Three-index conditions on a few orbitals: HCN⁻ with C–N at 1.5 Å, (9e, 7o)

The model geometry is Cs, with these bond lengths in Å: C–N 1.21; C–H 1.22. Angle: H–C–N 122°. From there C–N is set to 1.5 Å, the pieces moving rigidly. H is the Coulomb Hamiltonian of 9 electrons in the 7 natural orbitals of a ²A′ CASSCF/cc-pVDZ solution, with 3 inner orbitals (3 a′) kept full. This finite model is defined by its integrals in double precision, and its lower bounds say nothing about the continuum.

Orbitals (Cs labels; main atomic weights):
1 (a′): on N; N 2s 86%, N 2p 8%
2 (a′): σ(C–N); N 2p 34%, C 2s 32%, C 2p 29%
3 (a′): σ(C–N); C 2p 49%, N 2p 48%
4 (a″): π(C–N); N 2p 57%, C 2p 42%
5 (a′): in-plane π*(C–N); N 2p 71%, C 2p 15%
6 (a″): π*(C–N); C 2p 56%, N 2p 43%
7 (a′): σ*(C–N); C 2p 37%, N 2p 34%

The determinant Φ with occupations |2222100⟩ and unpaired spins up lies at −92.7007 hartree. E is H's lowest doublet eigenvalue, in millihartree (mEh) from there, and −E will be called the correlation energy. On which orbitals must T1 and T2′ be imposed to mend the DQG lower bound?

Energy bounds are rounded outwards (lower ones down, upper ones up). The gaps and percentages that follow come from the printed numbers.

⟨H⟩ is linear in the one- and two-electron density matrices (the moments), so its minimum under conditions that every state obeys is a lower bound, here certified in interval arithmetic. The minimizing moments are called the optimum. With annihilators a, occupations n = a†a and their total N, ⟨B†B⟩ ≥ 0 for any linear combination B of monomials aa (D), a†a† (Q) or a†a (G). For aaa (T1) or a†aa (T2), the three-electron terms cancel in ⟨B†B + BB†⟩ ≥ 0. T2′ is ⟨B†B + CC†⟩ ≥ 0, where C is of type a†aa and B adds single annihilators to it. With S_z = S = 1/2, the sum rules are ⟨X(N↑ − 5)⟩ = ⟨X(N↓ − 4)⟩ = ⟨XS₊⟩ = 0 for X = 1 or a†a.

Full CI (250 ²A′ functions) gives a state Ψ with the leading weights |2222100⟩ 0.900, |2220120⟩ 0.036, |2121210⟩ 0.013, |2211111⟩ 0.011, |2211210⟩ 0.010, |2202102⟩ 0.0044 and occupations 1.995, 1.969, 1.955, 1.877, 1.031, 0.129, 0.044. Ψ proves E ≤ −119.084 and is numerically exact, so a lower bound's gap to that is its own slack. DQG gives E ≥ −128.07 in 0.7 s, a gap of 8.986 mEh, or 7.5% of the correlation energy.

Restricted to k orbitals, T1 and T2′ are matrices with one row for each operator, or C(2k,3) + 2k C(2k,2) + 2k rows. The DQG optimum, with (uncertified) occupations 1.993, 1.962, 1.945, 1.861, 1.039, 0.152, 0.049, violates them by over 10⁻⁵ on 4 of the 21 pairs, 21 of the 35 triples and 35 of the 35 quadruples of orbitals. An eigenvalue is the least value of a condition's mean square over B with coefficients of norm 1. Each line below adds the conditions on one of the most violated sets to DQG, or on all sets of a size at once, as separate matrices.
orbitals | rows | lowest eigenvalue | E ≥ | DQG gap closed
{1,7} | 32 | −0.00061 | −128.05 | 0.2%
{1,5} | 32 | −0.00030 | −128.07 | 0%
{2,3,5} | 116 | −0.0013 | −128.05 | 0.2%
{2,3,7} | 116 | −0.0012 | −128.02 | 0.6%
{3,5,7} | 116 | −0.0012 | −128.06 | 0.1%
{2,3,5,7} | 288 | −0.0034 | −127.66 | 4.6%
{2,3,6,7} | 288 | −0.0032 | −127.85 | 2.4%
{3,4,6,7} | 288 | −0.0027 | −127.96 | 1.2%
{2,3,4,6} | 288 | −0.0025 | −128.01 | 0.7%
all pairs | 672 | – | −128.04 | 0.3%
all triples | 4060 | – | −127.84 | 2.6%

Now grow the best of those quadruples, 2, 3 [σ(C–N)], 5 [in-plane π*(C–N)] and 7 [σ*(C–N)], by adding each time the orbital that exposes the lowest eigenvalue. The DQG optimum violates T1 on the set. For B = a₇↓a₅↓a₃↓ (braces are anticommutators), {B†, B} = n₃↓n₅↓n₇↓ + (1−n₃↓)(1−n₅↓)(1−n₇↓) = 1 − n₃↓ − n₅↓ − n₇↓ + n₃↓n₅↓ + n₃↓n₇↓ + n₅↓n₇↓ has the mean 0.0009 in Ψ, but −0.0005 in that optimum.
The DQG optimum violates T2′ on the set. Take B₁ = a†₅↓a₇↑a₂↑ and B₂ = a†₅↓a₇↑a₃↑.
rounded mean of | Ψ | DQG
{B₁†, B₁} = n₂↑(1−n₅↓)n₇↑ + (1−n₂↑)n₅↓(1−n₇↑) = n₅↓ − n₂↑n₅↓ + n₂↑n₇↑ − n₅↓n₇↑ | 0.0146 | 0.0114
{B₂†, B₂} = n₃↑(1−n₅↓)n₇↑ + (1−n₃↑)n₅↓(1−n₇↑) | 0.0068 | 0.0035
{B₁†, B₂} = [(1−n₅↓)n₇↑ − n₅↓(1−n₇↑)]a†₂↑a₃↑ = −(n₅↓ − n₇↑)a†₂↑a₃↑ | −0.0073 | −0.0080
In the last column the cross term's size exceeds the Cauchy–Schwarz limit √(0.0114×0.0035) = 0.0063. For B = B₁ + 2B₂, ⟨B†B + BB†⟩ = 0.0114 + 4×0.0035 − 4×0.0080 = −0.0066, against 0.0126 in Ψ. With 288 rows on {2,3,5,7} (0.9 s), E ≥ −127.66: 4.6% of the DQG gap is closed.

Adding orbital 1, 4 or 6 would expose an eigenvalue of −0.0028, −0.0019 or −0.0036, so 6 [π*(C–N)] is next. The previous optimum violates T2′ on the enlarged set. Take B₁ = a†₆↓a₇↑a₂↑ and B₂ = a†₆↓a₇↑a₃↑.
rounded mean of | Ψ | optimum
{B₁†, B₁} = n₂↑(1−n₆↓)n₇↑ + (1−n₂↑)n₆↓(1−n₇↑) = n₆↓ − n₂↑n₆↓ + n₂↑n₇↑ − n₆↓n₇↑ | 0.0134 | 0.0123
{B₂†, B₂} = n₃↑(1−n₆↓)n₇↑ + (1−n₃↑)n₆↓(1−n₇↑) | 0.0050 | 0.0013
{B₁†, B₂} = [(1−n₆↓)n₇↑ − n₆↓(1−n₇↑)]a†₂↑a₃↑ = −(n₆↓ − n₇↑)a†₂↑a₃↑ | −0.0051 | −0.0055
In the last column the cross term's size exceeds the Cauchy–Schwarz limit √(0.0123×0.0013) = 0.0040. For B = B₁ + 2B₂, ⟨B†B + BB†⟩ = 0.0123 + 4×0.0013 − 4×0.0055 = −0.0045, against 0.0130 in Ψ. With 580 rows on {2,3,5,6,7} (1.7 s), E ≥ −127.28: 8.8% of the DQG gap is closed.

Adding orbital 1 or 4 would expose an eigenvalue of −0.0034 or −0.0088, so 4 [π(C–N)] is next. The previous optimum violates T1 on the enlarged set. Take B₁ = a₆↓a₄↓a₃↓, B₂ = a₆↓a₄↓a₂↓ and B₃ = a₇↓a₃↓a₂↓.
rounded mean of | Ψ | optimum
{B₁†, B₁} = n₃↓n₄↓n₆↓ + (1−n₃↓)(1−n₄↓)(1−n₆↓) = 1 − n₃↓ − n₄↓ − n₆↓ + n₃↓n₄↓ + n₃↓n₆↓ + n₄↓n₆↓ | 0.00346 | 0.00262
{B₂†, B₂} = n₂↓n₄↓n₆↓ + (1−n₂↓)(1−n₄↓)(1−n₆↓) | 0.00224 | 0.00107
{B₃†, B₃} = n₂↓n₃↓n₇↓ + (1−n₂↓)(1−n₃↓)(1−n₇↓) | 0.00175 | 0.00081
{B₁†, B₂} = [n₄↓n₆↓ − (1−n₄↓)(1−n₆↓)]a†₃↓a₂↓ = −(1 − n₄↓ − n₆↓)a†₃↓a₂↓ | 0.00023 | 0.00063
{B₁†, B₃} = −[n₃↓ + (1−n₃↓)]a†₄↓a†₆↓a₇↓a₂↓ = −a†₄↓a†₆↓a₇↓a₂↓ | 0.00076 | 0.00104
{B₂†, B₃} = [n₂↓ + (1−n₂↓)]a†₄↓a†₆↓a₇↓a₃↓ = a†₄↓a†₆↓a₇↓a₃↓ | −0.00046 | −0.00058
For B = B₁ − B₂ − 2B₃, the last column gives ⟨B†B + BB†⟩ = 0.00262 + 0.00107 + 4×0.00081 − 2×0.00063 − 4×0.00104 − 4×0.00058 = −0.00081, against 0.00736 in Ψ.
The previous optimum violates T2′ on the enlarged set. Take B₁ = a†₆↑a₇↓a₂↓, B₂ = a†₂↑a₄↓a₃↓, B₃ = a†₆↑a₅↓a₃↓ and B₄ = a†₄↑a₇↓a₃↓, with {B₁†, B₂} = 0.
rounded mean of | Ψ | optimum
{B₁†, B₁} = n₂↓(1−n₆↑)n₇↓ + (1−n₂↓)n₆↑(1−n₇↓) = n₆↑ − n₂↓n₆↑ + n₂↓n₇↓ − n₆↑n₇↓ | 0.01881 | 0.02399
{B₂†, B₂} = (1−n₂↑)n₃↓n₄↓ + n₂↑(1−n₃↓)(1−n₄↓) | 0.00998 | 0.01026
{B₃†, B₃} = n₃↓n₅↓(1−n₆↑) + (1−n₃↓)(1−n₅↓)n₆↑ | 0.01036 | 0.01008
{B₄†, B₄} = n₃↓(1−n₄↑)n₇↓ + (1−n₃↓)n₄↑(1−n₇↓) | 0.00672 | 0.00722
{B₁†, B₃} = [(1−n₆↑) + n₆↑]a†₂↓a†₇↓a₅↓a₃↓ = a†₂↓a†₇↓a₅↓a₃↓ | −0.01154 | −0.01401
{B₁†, B₄} = −[n₇↓ + (1−n₇↓)]a†₂↓a†₄↑a₆↑a₃↓ = −a†₂↓a†₄↑a₆↑a₃↓ | 0.00086 | 0.00309
{B₂†, B₃} = [n₃↓ + (1−n₃↓)]a†₄↓a†₆↑a₅↓a₂↑ = a†₄↓a†₆↑a₅↓a₂↑ | 0.00238 | 0.00382
{B₂†, B₄} = −[n₃↓ + (1−n₃↓)]a†₄↑a†₄↓a₇↓a₂↑ = −a†₄↑a†₄↓a₇↓a₂↑ | −0.00012 | −0.00048
{B₃†, B₄} = −[n₃↓ + (1−n₃↓)]a†₄↑a†₅↓a₇↓a₆↑ = −a†₄↑a†₅↓a₇↓a₆↑ | 0.00085 | 0.00088
For B = 2B₁ − B₂ + 3B₃ − B₄, the last column gives ⟨B†B + BB†⟩ = 4×0.02399 + 0.01026 + 9×0.01008 + 0.00722 − 12×0.01401 − 4×0.00309 − 6×0.00382 − 2×0.00048 − 6×0.00088 = −0.00548, against 0.02364 in Ψ. With 1,024 rows on {2,3,4,5,6,7} (3.4 s), E ≥ −124.07: 45% of the DQG gap is closed.

Orbital 1 [on N] comes last. The previous optimum violates T1 on the enlarged set. Take B₁ = a₃↓a₂↓a₁↓, B₂ = a₇↓a₅↓a₁↓, B₃ = a₇↓a₅↓a₂↓ and B₄ = a₆↓a₅↓a₄↓, with {B₁†, B₄} = 0.
rounded mean of | Ψ | optimum
{B₁†, B₁} = n₁↓n₂↓n₃↓ + (1−n₁↓)(1−n₂↓)(1−n₃↓) = 1 − n₁↓ − n₂↓ − n₃↓ + n₁↓n₂↓ + n₁↓n₃↓ + n₂↓n₃↓ | 0.95016 | 0.94436
{B₂†, B₂} = n₁↓n₅↓n₇↓ + (1−n₁↓)(1−n₅↓)(1−n₇↓) | 0.00455 | 0.00358
{B₃†, B₃} = n₂↓n₅↓n₇↓ + (1−n₂↓)(1−n₅↓)(1−n₇↓) | 0.00208 | 0.00258
{B₄†, B₄} = n₄↓n₅↓n₆↓ + (1−n₄↓)(1−n₅↓)(1−n₆↓) | 0.00139 | 0.00241
{B₁†, B₂} = [n₁↓ + (1−n₁↓)]a†₂↓a†₃↓a₇↓a₅↓ = a†₂↓a†₃↓a₇↓a₅↓ | −0.04621 | −0.04764
{B₁†, B₃} = −[n₂↓ + (1−n₂↓)]a†₁↓a†₃↓a₇↓a₅↓ = −a†₁↓a†₃↓a₇↓a₅↓ | 0.00367 | 0.01095
{B₂†, B₃} = [n₅↓n₇↓ − (1−n₅↓)(1−n₇↓)]a†₁↓a₂↓ = −(1 − n₅↓ − n₇↓)a†₁↓a₂↓ | 0.00055 | 0.00073
{B₂†, B₄} = [n₅↓ + (1−n₅↓)]a†₁↓a†₇↓a₆↓a₄↓ = a†₁↓a†₇↓a₆↓a₄↓ | 0.00019 | 0.00107
{B₃†, B₄} = [n₅↓ + (1−n₅↓)]a†₂↓a†₇↓a₆↓a₄↓ = a†₂↓a†₇↓a₆↓a₄↓ | −0.00076 | −0.00073
For B = B₁ + 15B₂ − 9B₃ − 9B₄, the last column gives ⟨B†B + BB†⟩ = 0.94436 + 225×0.00358 + 81×0.00258 + 81×0.00241 − 30×0.04764 − 18×0.01095 − 270×0.00073 − 270×0.00107 − 162×0.00073 = −0.07651, against 0.47970 in Ψ.
The previous optimum violates T2′ on the enlarged set. Take B₁ = a†₅↑a₇↓a₂↓, B₂ = a†₅↑a₇↓a₃↓ and B₃ = a†₅↑a₇↓a₁↓.
rounded mean of | Ψ | optimum
{B₁†, B₁} = n₂↓(1−n₅↑)n₇↓ + (1−n₂↓)n₅↑(1−n₇↓) = n₅↑ − n₂↓n₅↑ + n₂↓n₇↓ − n₅↑n₇↓ | 0.01572 | 0.01714
{B₂†, B₂} = n₃↓(1−n₅↑)n₇↓ + (1−n₃↓)n₅↑(1−n₇↓) | 0.01288 | 0.01568
{B₃†, B₃} = n₁↓(1−n₅↑)n₇↓ + (1−n₁↓)n₅↑(1−n₇↓) | 0.00179 | 0.00186
{B₁†, B₂} = [(1−n₅↑)n₇↓ − n₅↑(1−n₇↓)]a†₂↓a₃↓ = −(n₅↑ − n₇↓)a†₂↓a₃↓ | −0.01276 | −0.01488
{B₁†, B₃} = [(1−n₅↑)n₇↓ − n₅↑(1−n₇↓)]a†₂↓a₁↓ = −(n₅↑ − n₇↓)a†₂↓a₁↓ | −0.00009 | −0.00028
{B₂†, B₃} = [(1−n₅↑)n₇↓ − n₅↑(1−n₇↓)]a†₃↓a₁↓ = −(n₅↑ − n₇↓)a†₃↓a₁↓ | 0.00034 | 0.00306
For B = 2B₁ + 2B₂ − 3B₃, the last column gives ⟨B†B + BB†⟩ = 4×0.01714 + 4×0.01568 + 9×0.00186 − 8×0.01488 + 12×0.00028 − 12×0.00306 = −0.00438, against 0.02543 in Ψ. With 1,652 rows on {1,2,3,4,5,6,7} (9.4 s), E ≥ −119.903: 91% of the DQG gap is closed, and 0.819 mEh (0.69% of the correlation energy) is left.